Free energy of a lattice gas with plaquette interactions

Each site of the infinite square lattice is empty (0) or occupied (1). Every 2×2 block has Boltzmann weight 1 with one particle or just an adjacent pair; 2 with just a diagonal pair; and is otherwise forbidden. Bound κ = lim Z^(1/N), where Z sums these weights on a rectangle of N sites with free boundaries. The free energy per site is −kT ln κ.

Bounds are rounded outwards (lower ones down, upper ones up), and the gaps between them come from the printed numbers.

Let λₙ and μₙ be the growth factors of Z per row on an open strip and on a cylinder, with rows of n sites. Building Z column by column instead uses a matrix S that is symmetric, because the weights are mirror symmetric. Rayleigh's principle for S, with half of a strip as trial vector, gives κ^(n−m) ≥ λₙ/λₘ for odd m < n, and tr Sⁿ gives κⁿ ≤ μₙ for even n (Calkin–Wilf).

Each growth factor is the top eigenvalue of a transfer matrix T. Rows equivalent under spatial symmetry form one class. Entry (i, j) sums the weights of all rows of class j that can follow one of class i. Rows that are forbidden, or that nothing can follow, are left out.

Strip of 1, on 0, 1: T = [1 1; 1 1], so λ₁ = 2.
Strip of 2, on 00, 01, 11: T = [0 2 1; 1 3 0; 1 0 0] has the characteristic factor x³ − 3x² − 3x + 3, so λ₂ ≈ 3.6017.
Cylinder of 2, joined both ways round, on 00, 01, 11: T = [0 2 1; 1 5 0; 1 0 0] has the characteristic factor x³ − 5x² − 3x + 5, so μ₂ ≈ 5.3847.
Strip of 3, on 000, 001, 010, 011, 101, 111: T = [0 0 1 2 1 1; 0 1 2 2 1 0; 1 4 1 0 4 0; 1 2 0 0 0 0; 1 2 4 0 1 0; 1 0 0 0 0 0] maps (99, 162, 298, 60, 266, 14) to (698, 1144, 2109, 423, 1881, 99), so 423/60 ≤ λ₃ ≤ 2109/298. Numerically, λ₃ ≈ 7.0699.
Cylinder of 3, on 000, 001, 011, 111: T = [0 0 3 1; 0 4 4 0; 1 4 0 0; 1 0 0 0] has the characteristic factor x² − 6x − 4, so μ₃ = 3 + √13 ≈ 6.6056.
Strip of 4, on 0000, 0001, 0010, 0011, 0101, 0110, 0111, 1001, 1011, 1111: T = [0 0 0 0 2 1 2 0 2 1; 0 0 1 1 3 2 2 0 1 0; 0 1 2 2 5 0 0 2 4 0; 0 1 2 2 0 0 0 0 0 0; 1 3 5 0 9 0 0 2 0 0; 1 4 0 0 0 0 0 4 0 0; 1 2 0 0 0 0 0 0 0 0; 0 0 4 0 4 4 0 0 0 0; 1 1 4 0 0 0 0 0 0 0; 1 0 0 0 0 0 0 0 0 0] maps (57, 92, 175, 36, 288, 72, 17, 150, 60, 4) to (806, 1313, 2494, 514, 4100, 1025, 241, 2140, 849, 57), so 806/57 ≤ λ₄ ≤ 514/36. Numerically, λ₄ ≈ 14.241.
Cylinder of 4, on 0000, 0001, 0011, 0101, 0111, 1111: T = [0 0 0 2 4 1; 0 1 4 5 4 0; 0 4 4 0 0 0; 1 10 0 17 0 0; 1 4 0 0 0 0; 1 0 0 0 0 0], so μ₄ ≈ 20.028.
Cylinder of 6, on 000000, 000001, 000011, 000101, 000111, 001001, 001011, 001111, 010101, 010111, 011011, 011111, 111111: T = [0 0 0 0 0 0 0 0 2 6 3 6 1; 0 0 0 1 1 0 8 4 5 9 4 4 0; 0 0 1 4 4 0 8 4 0 0 0 0 0; 0 1 4 6 4 4 20 0 17 16 0 0 0; 0 1 4 4 4 0 0 0 0 0 0 0 0; 0 0 0 8 0 8 32 0 8 0 16 0 0; 0 4 4 10 0 8 16 0 0 0 0 0 0; 0 4 4 0 0 0 0 0 0 0 0 0 0; 1 15 0 51 0 12 0 0 65 0 0 0 0; 1 9 0 16 0 0 0 0 0 0 0 0 0; 1 8 0 0 0 16 0 0 0 0 0 0 0; 1 4 0 0 0 0 0 0 0 0 0 0 0; 1 0 0 0 0 0 0 0 0 0 0 0 0], so μ₆ ≈ 81.953.

Each eigenvalue lies between a Rayleigh quotient and the largest ratio (Tv)ᵢ/vᵢ of a positive vector (Collatz–Wielandt), and what follows uses those enclosures unrounded, or the exact values. The table skips some odd n, takes the best m, and gives the least gap so far in ln κ over the estimated entropy, Δ ≈ 0.16 per site.
n | m | κ ≥ | κ ≤ | gap/Δ | time
2 | 1 | 1.8008 | 2.3205 | 158% | <0.01 s
3 | 1 | 1.8801 | – | 132% | <0.01 s
4 | 3 | 2.0143 | 2.1155 | 31% | <0.01 s
5 | 3 | 2.0266 | – | 27% | <0.01 s
6 | 5 | 2.0480 | 2.0842 | 11% | <0.01 s
8 | 7 | 2.0566 | 2.0756 | 5.7% | <0.01 s
10 | 9 | 2.0602 | 2.0723 | 3.7% | 0.01 s
12 | 11 | 2.0622 | 2.0707 | 2.6% | 0.04 s
14 | 13 | 2.0635 | 2.0698 | 1.9% | 0.2 s
16 | 15 | 2.0644 | 2.0693 | 1.5% | 0.8 s

Parity matters here: μ₃^(1/3) = 1.876 is below κ. The trial vector may also weight the states 0, 1 along each side of the strip: (6, 5) lifts √(λ₃/λ₁) from 1.8801 to 1.8900.

Altogether 0.7248 ≤ ln κ ≤ 0.7273. With all weights raised to the powers 1 ∓ 0.2, μ₁₆ gives κ ≤ 1.8703 and κ ≤ 2.3399. As ln κ is convex in that power, chords to κ ≥ 2.0644 bound its slope, the mean log weight per site: 0.49 ≤ ⟨ln w⟩ ≤ 0.63. So the entropy has 0.09 ≤ ln κ − ⟨ln w⟩ ≤ 0.24.